Casimir inequalities for a spin-1 Heisenberg strip with two sites and two triangles per cell

Each cell n ∈ ℤ has spins aₙ and bₙ of length 1 (ħ = 1), and

H = Σₙ [aₙ·bₙ + aₙ·aₙ₊₁ + aₙ·bₙ₊₁ + bₙ·aₙ₊₁].

Bound the ground-state energy per cell, e, in exact rationals by adding angular momenta.

Bounds and percentage ranges are rounded outwards (lower ends down, upper ends up), but a fraction's decimal after ≈ is rounded to the nearest. The gap and percentages come from the printed bounds.

Averaged over n, let x = ⟨aₙ·bₙ⟩, y = ⟨aₙ·aₙ₊₁⟩ and z = ⟨aₙ·bₙ₊₁ + bₙ·aₙ₊₁⟩/2, so that e = x + y + 2z. A block here is two groups of spins, with one coupling inside each and one between them. The pairs in a group of total length A add up to [A(A + 1) − Σs(s + 1)]/2, and groups of lengths A ≥ B have a scalar product in [−B(A + 1), AB]. A block's lowest level, averaged over its images under the lattice's symmetries, is a linear inequality on the means, and a linear program combines these.

Single bonds give x ≥ −2, y ≥ −2 and z ≥ −2, so e ≥ −2 − 2 − 4 = −8.

Blocks of three spins:
- With b₁ + a₂ of length 0, 1 or 2, a₁·(b₁ + a₂) + 2 b₁·a₂ is at least 0 − 4 = −4, −2 − 2 = −4 or −3 + 2 = −1, so x + y + 2z ≥ −4 (the last optimum had −8).
Then e = (x + y + 2z) ≥ −4. An optimal point is x = −1, y = −1, z = −1.

Blocks of up to four spins:
- With a₁ + a₂ of length 0, 1 or 2, 2 (a₁ + a₂)·(b₁ + b₂) + 3 a₁·a₂ is at least 0 − 6 = −6, −6 − 3 = −9 or −12 + 3 = −9, so 4x + 3y + 4z ≥ −9 (was −11).
- With a₂ + b₂ of length 0, 1 or 2, 2 (a₁ + a₃)·(a₂ + b₂) + 3 a₂·b₂ is at least 0 − 6 = −6, −6 − 3 = −9 or −12 + 3 = −9, so 3x + 4y + 4z ≥ −9 (was −11).
- b₂·(a₁ + a₃) ≥ −1×(2 + 1), so z ≥ −3/2.
Then e = (1/7)(4x + 3y + 4z) + (1/7)(3x + 4y + 4z) + (6/7)z ≥ −9/7 − 9/7 − 9/7 = −27/7 ≈ −3.8571. An optimal point is x = −3/7, y = −3/7, z = −3/2. Such blocks of five or six gain nothing in x, y and z alone.

Bring in the uncoupled p = ⟨aₙ·aₙ₊₂⟩, which must cancel in the end:
- With a₁ + a₂ + a₃ of length 0, 1, 2 or 3, 2 b₂·(a₁ + a₂ + a₃) + a₁·a₂ + a₁·a₃ + a₂·a₃ is at least 0 − 3 = −3, −4 − 2 = −6, −6 + 0 = −6 or −8 + 3 = −5, so 2x + 2y + 4z + p ≥ −6.
- a₁·a₃ ≤ 1×1, so p ≤ 1.
Then e = (1/2)(2x + 2y + 4z + p) − (1/2)p ≥ −3 − 1/2 = −7/2 = −3.5. An optimal point is x = −2/3, y = −2/3, z = −13/12, p = 1.

Bring in the uncoupled q = ⟨bₙ·bₙ₊₁⟩, r = ⟨aₙ·bₙ₊₂ + bₙ·aₙ₊₂⟩/2 and t = ⟨bₙ·bₙ₊₂⟩, which must cancel in the end:
- With a₁ + a₂ + a₃ of length 0, 1, 2 or 3, 3 b₂·(a₁ + a₂ + a₃) + a₁·a₂ + a₁·a₃ + a₂·a₃ is at least 0 − 3 = −3, −6 − 2 = −8, −9 + 0 = −9 or −12 + 3 = −9, so 3x + 2y + 6z + p ≥ −9.
- With a₁ + b₁ + b₂ + a₃ + b₃ of length 0, 1, 2, 3, 4 or 5, 3 a₂·(a₁ + b₁ + b₂ + a₃ + b₃) + a₁·b₁ + a₁·b₂ + a₁·a₃ + a₁·b₃ + b₁·b₂ + b₁·a₃ + b₁·b₃ + b₂·a₃ + b₂·b₃ + a₃·b₃ is at least −5, −10, −11, −11, −10 or −8, so 5x + 6y + 8z + p + 2q + 2r + t ≥ −11.
- With b₂ + a₃ + b₃ of length 0, 1, 2 or 3, −2 b₁·(b₂ + a₃ + b₃) + b₂·a₃ + b₂·b₃ + a₃·b₃ is at least 0 − 3 = −3, −2 − 2 = −4, −4 + 0 = −4 or −6 + 3 = −3, so x + z − q − 2r − 2t ≥ −4.
- With b₁ + a₂ + b₃ of length 0, 1, 2 or 3, −b₂·(b₁ + a₂ + b₃) + b₁·a₂ + b₁·b₃ + a₂·b₃ is at least 0 − 3 = −3, −1 − 2 = −3, −2 + 0 = −2 or −3 + 3 = 0, so −x + 2z − 2q + t ≥ −3.
- With b₂ + a₃ of length 0, 1 or 2, −b₁·(b₂ + a₃) + b₂·a₃ is at least 0 − 2 = −2, −1 − 1 = −2 or −2 + 1 = −1, so z − q − r ≥ −2.
- With b₁ + b₃ of length 0, 1 or 2, 2 a₂·(b₁ + b₃) + b₁·b₃ is at least 0 − 2 = −2, −4 − 1 = −5 or −6 + 1 = −5, so 4z + t ≥ −5.
Then e = (1/12)(3x + 2y + 6z + p) + (5/36)(5x + 6y + 8z + p + 2q + 2r + t) + (1/9)(x + z − q − 2r − 2t) + (1/18)(−x + 2z − 2q + t) + (1/18)(z − q − r) + (1/36)(4z + t) − (2/9)p ≥ −3/4 − 55/36 − 4/9 − 1/6 − 1/9 − 5/36 − 2/9 = −121/36 ≈ −3.3611. An optimal point is x = −1/3, y = −1/12, z = −53/36, p = 1, q = 23/36, r = −1/9, t = 8/9.

All two-group blocks of up to six among seven consecutive spins (ordered a₁, b₁, a₂, …), with 10 unknowns, stay at −121/36. The uncoupled p, q, r and t were picked with hindsight, by trying subsets of the means in this program's certificate.

From above, take products of blocks in which two groups at full length are coupled to their least total spin. The projection theorem gives the moments, and a bond between blocks has their product. Periods of 1, 2, 3 and 4 cells were searched.
- Single spins, repeated every cell: point a₁ up and b₁ down. Then x = −1, y = 1 and z = −1, so e ≤ −2.
- Pairs: nothing lower was found.
- Up to four spins, repeated every two cells: couple a₁ + a₂ (spin 2) with b₁ + b₂ (spin 2) to a singlet, so that, for example, ⟨a₁·b₁⟩ = −3/2. Then x = −3/2, y = (1 + 0)/2 = 1/2 and z = (−2×3/2 + 2×0)/4 = −3/4, so e ≤ −5/2 = −2.5.

Numerically, locally translation-invariant density matrices on 7 spins certify e ≥ −3.137 (0.6 s for the best cluster tried), and a matrix-product state of bond dimension 32 certifies e ≤ −2.986 (1 s). The gap between the rational bounds −121/36 and −5/2 is 0.861, about 29% of |e| ≈ 2.986. By the numerical bounds, the rational lower bound's own error is 26 to 44% of that gap.

The matrix-product state has x = −0.461, y = −0.137, z = −1.194, p = 0.752, q = 0.598, r = −0.200 and t = 0.768 (uncertified). Its excess over −121/36, which includes its own error, is the sum of each inequality's slack times its multiplier:

inequality | slack | multiplier | product
3x + 2y + 6z + p ≥ −9 | 0.931 | 1/12 | 0.078
5x + 6y + 8z + p + 2q + 2r + t ≥ −11 | 0.637 | 5/36 | 0.088
x + z − q − 2r − 2t ≥ −4 | 0.611 | 1/9 | 0.068
−x + 2z − 2q + t ≥ −3 | 0.645 | 1/18 | 0.036
z − q − r ≥ −2 | 0.408 | 1/18 | 0.023
4z + t ≥ −5 | 0.992 | 1/36 | 0.028
p ≤ 1 | 0.248 | 2/9 | 0.055

These products, from the rounded means, add up to 0.376.

With coupling J on the z bonds, e = x + y + 2Jz. Keep to coupled pairs. Other blocks then matter too:
- a₁·(b₁ + a₂) ≥ −1×(2 + 1), so x + y ≥ −3.
- With b₁ + a₂ of length 0, 1 or 2, 2 a₁·(b₁ + a₂) + b₁·a₂ is at least 0 − 2 = −2, −4 − 1 = −5 or −6 + 1 = −5, so 2x + 2y + z ≥ −5.
- With a₁ + a₂ of length 0, 1 or 2, (a₁ + a₂)·(b₁ + b₂) + 3 a₁·a₂ is at least 0 − 6 = −6, −3 − 3 = −6 or −6 + 3 = −3, so 2x + 3y + 2z ≥ −6.
- With a₂ + b₂ of length 0, 1 or 2, (a₁ + a₃)·(a₂ + b₂) + 3 a₂·b₂ is at least 0 − 6 = −6, −3 − 3 = −6 or −6 + 3 = −3, so 3x + 2y + 2z ≥ −6.

J | optimal x, y, z | e ≥
0 to 1/4 | −2, −1, 1 | −3 + 2J
1/4 to 2/5 | −4/3, −4/3, 1/3 | −8/3 + (2/3)J
2/5 to 4/7 | −1, −1, −1/2 | −2 − J
4/7 to 4 | −3/7, −3/7, −3/2 | −6/7 − 3J